Do 3pσ and 3dσ cross in ClLi¹⁹⁺?

An electron in ℝ³ has H = −½Δ − 17/r_A − 3/r_B in atomic units, with A and B fixed R apart. In ξ = (r_A+r_B)/R and η = (r_B−r_A)/R, the level 3pσ has axial angular momentum m = 0, one node in ξ and one node in η, and 3dσ has m = 0, no node in ξ and 2 nodes in η (the names are those of the united atom). Are their energies E(R) ever equal?

Bounds are rounded outwards (lower ones down, upper ones up). The column "apart by at least" and the percentage come from the printed bounds.

3pσ starts from charge 20's 3p as −200/9 − (2720/27)R². 2sσ and 3pσ never cross, so at large R they end at −289/8 (n = 2 on A) and −289/18 (n = 3 on A), 3pσ with parabolic numbers n₁ = 1, n₂ = 1. There it is about −289/18 − 3/R.
3dσ starts from charge 20's 3d as −200/9 − (2720/189)R². 1sσ, 2pσ and 3dσ never cross, so at large R they end at −289/2 (n = 1 on A), −289/8 (n = 2 on A) and −289/18 (n = 3 on A), 3dσ with parabolic numbers n₁ = 0, n₂ = 2. There it is about −289/18 − 3/R − 27/(17R²).
These series put 3pσ lower at small R and 3dσ lower at large R.

With E = −2p²/R², 2r_Ar_B(H−E) is the sum of X = −∂(ξ²−1)∂ + p²(ξ²−1) − 20Rξ on ξ > 1 and Y = −∂(1−η²)∂ + p²(1−η²) − 14Rη on |η| < 1. 3pσ pairs X's second eigenvalue α with Y's second β, and 3dσ the lowest with the third. As α + β grows with p and vanishes at the level, a level is above a trial energy exactly when its α + β > 0 there. On Laguerre and Legendre series, X and Y are diagonal plus a sum of squares. Dropping the squares beyond a cut gives exact floors under α and β, and zeroing the coefficients beyond it gives ceilings.
At R = 0.15 and p = 0.507, 3pσ has α ≤ −2.50 and β ≤ 2.45, so α + β ≤ −0.05; 3dσ has α ≥ −6.15 and β ≥ 6.22, so α + β ≥ 0.07. So 3pσ < −2(0.507/0.15)² < 3dσ.
At R = 0.25 and p = 0.85, 3pσ has α ≥ −2.89 and β ≥ 2.98, so α + β ≥ 0.09; 3dσ has α ≤ −6.70 and β ≤ 6.64, so α + β ≤ −0.06. So 3dσ < −2(0.85/0.25)² < 3pσ.
Hence they cross between 0.15 and 0.25. At 0.25, cuts at N Laguerre and L Legendre terms give:
N | L | 3dσ | 3pσ | apart by at least | time
3 | 4 | [−24.9, −23.2] | [−23.0, −22.7] | 0.2 | 9 ms
3 | 6 | [−23.392, −23.389] | [−22.719, −22.718] | 0.67 | 9 ms

Bisecting [0.15, 0.25], with cuts that enclose each level to 1/30 of their difference before rounding:
R | 3pσ | 3dσ | lower | N, L (each the larger of the two levels')
0.2 | [−23.06, −23.04] | [−22.93, −22.92] | 3pσ | 3, 6
0.22 | [−22.94, −22.93] | [−23.10, −23.09] | 3dσ | 3, 6
0.21 | [−22.9961, −22.9959] | [−23.0047, −23.0043] | 3dσ | 4, 7
0.205 | [−23.025, −23.022] | [−22.964, −22.962] | 3pσ | 3, 6
0.208 | [−23.008, −23.007] | [−22.988, −22.987] | 3pσ | 4, 7
0.209 | [−23.0018, −23.0016] | [−22.9960, −22.9959] | 3pσ | 4, 7
0.2095 | [−22.9989, −22.9988] | [−23.0003, −23.0002] | 3dσ | 5, 7
A crossing lies in [0.209, 0.2095], a range of 0.24%. The product RE falls as R grows, by the virial theorem, so the energy there is between 0.2095×(−22.999)/0.209 ≥ −23.06 and 0.209×(−23.001)/0.2095 ≤ −22.94, using long cuts for 3pσ's floor at 0.2095 and its ceiling at 0.209.

There, uncertified, 3pσ has kinetic energy 21.8, ⟨ξ⟩ = 2.61 and ⟨η⟩ = −0.20 in its eigenfunctions of X and Y, and 3dσ has 24.8, 3.36 and −0.15, so the slopes differ by 3.0/0.209 ≈ 14. Both have m = 0, yet the non-crossing rule fails, because α is a further conserved quantity: about −2.76 for 3pσ and −6.44 for 3dσ.

Since RE falls, on a stretch [x, y] the difference 3pσ − 3dσ is at least (y × 3pσ's floor at y − x × 3dσ's ceiling at x)/y:
on [0.425, 0.5], (0.425×25.4 − 0.5×20.8)/0.5 ≥ 0.790;
on [0.377, 0.425], (0.377×24.9 − 0.425×21.3)/0.425 ≥ 0.787;
on [0.344, 0.377], (0.344×24.5 − 0.377×21.7)/0.377 ≥ 0.655;
on [0.32, 0.344], (0.32×24.2 − 0.344×22)/0.344 ≥ 0.511;
on [0.301, 0.32], (0.301×23.9 − 0.32×22.2)/0.32 ≥ 0.280;
on [0.287, 0.301], (0.287×23.8 − 0.301×22.3)/0.301 ≥ 0.393;
on [0.276, 0.287], (0.276×23.6 − 0.287×22.5)/0.287 ≥ 0.195;
on [0.25, 0.2521], (0.25×23.38 − 0.2521×22.71)/0.2521 ≥ 0.475.
With 3 more such stretches, not shown, that excludes a crossing from 0.25 to 0.5.